Three-photon Rabi model: can a converged truncation be trusted?

A doublet (σz = ±1, σ₊ = σ₋† = |↑⟩⟨↓|) couples to an untruncated oscillator a. In units of a's quantum,
H = a†a + σz + 0.04(a³ + a†³)(σ₊ + σ₋).
Among the states that H connects to |1,↓⟩ (one quantum), the lowest level seems to settle when a few are kept. Is that plateau the sector's ground energy?

Bounds are rounded outwards (lower ones down, upper ones up).

a³σ₊ annihilates |1,↓⟩, and a†³σ₊ and a†³σ₋ alternately generate |1,↓⟩, |4,↑⟩, |7,↓⟩, |10,↑⟩, |13,↓⟩, …. In this chain d(n) = ⟨n|H|n⟩ and β(n) = ⟨n−1|H|n⟩², counting sites from 0.
|6j+1,↓⟩: d(2j) = (6j+1) − 1 = 6j, β(2j) = 0.0016(6j+1)(6j)(6j−1).
|6j+4,↑⟩: d(2j+1) = (6j+4) + 1 = 6j + 5, β(2j+1) = 0.0016(6j+4)(6j+3)(6j+2).
Thus d = 0, 5, 6, 11, 12, 17, 18, 23, … and β = 0, 0.0384, 0.336, 1.152, 2.7456, 5.376, 9.3024, 14.784, ….

Cut after sites 1, 2, 3, 4, 6 and 8, the chain gives the upper bounds −0.00766823, −0.00775471, −0.00775626, −0.00775629, −0.00775629 and −0.00775629.

Further along, a flat wave of alternating sign has about this energy:
n | (d(n) + d(n+1))/2 | β(n+1) | β(n+2) | mean d minus both √β
2 | 8.5 | 1.152 | 2.7456 | 5.77
4 | 14.5 | 5.376 | 9.3024 | 9.13
10 | 32.5 | 57.4464 | 74.592 | 16.3
20 | 62.5 | 399.9744 | 459.888 | 21.1
40 | 122.5 | 2977.1904 | 3200.4 | 11.4
100 | 302.5 | 44508.5184 | 45843.696 | −123
200 | 602.5 | 350808.9984 | 356071.056 | −587
400 | 1202.5 | 2785585.9584 | 2806477.776 | −2142
1000 | 3002.5 | 43329724.8384 | 43459713.936 | −10172

Far out, d grows as 6j and √β as √0.3456·j^(3/2). Put the amplitudes 1, −1, … on the 2 sites from n = 2j, which have one link between them. The energy is (Σd − 2Σ√β)/2:
j | Σd | Σ√β ≥ | energy ≤
20 | 245 | 54.56 | 68.0
100 | 1205 | 592.29 | 10.3
200 | 2405 | 1669 | −466.5
400 | 4805 | 4711.84 | −2309.3
2000 | 24005 | 52601.08 | −40598.5
Its leading term is (0 − 2·√0.3456/2)j^(3/2) ≈ −0.588j^(3/2), which tends to −∞. So H has no lower bound in this sector, and −0.00775629 is not a ground-state energy.

Longer cuts give −0.00775629 after site 42, −18.43 after site 70 and −232 after site 140.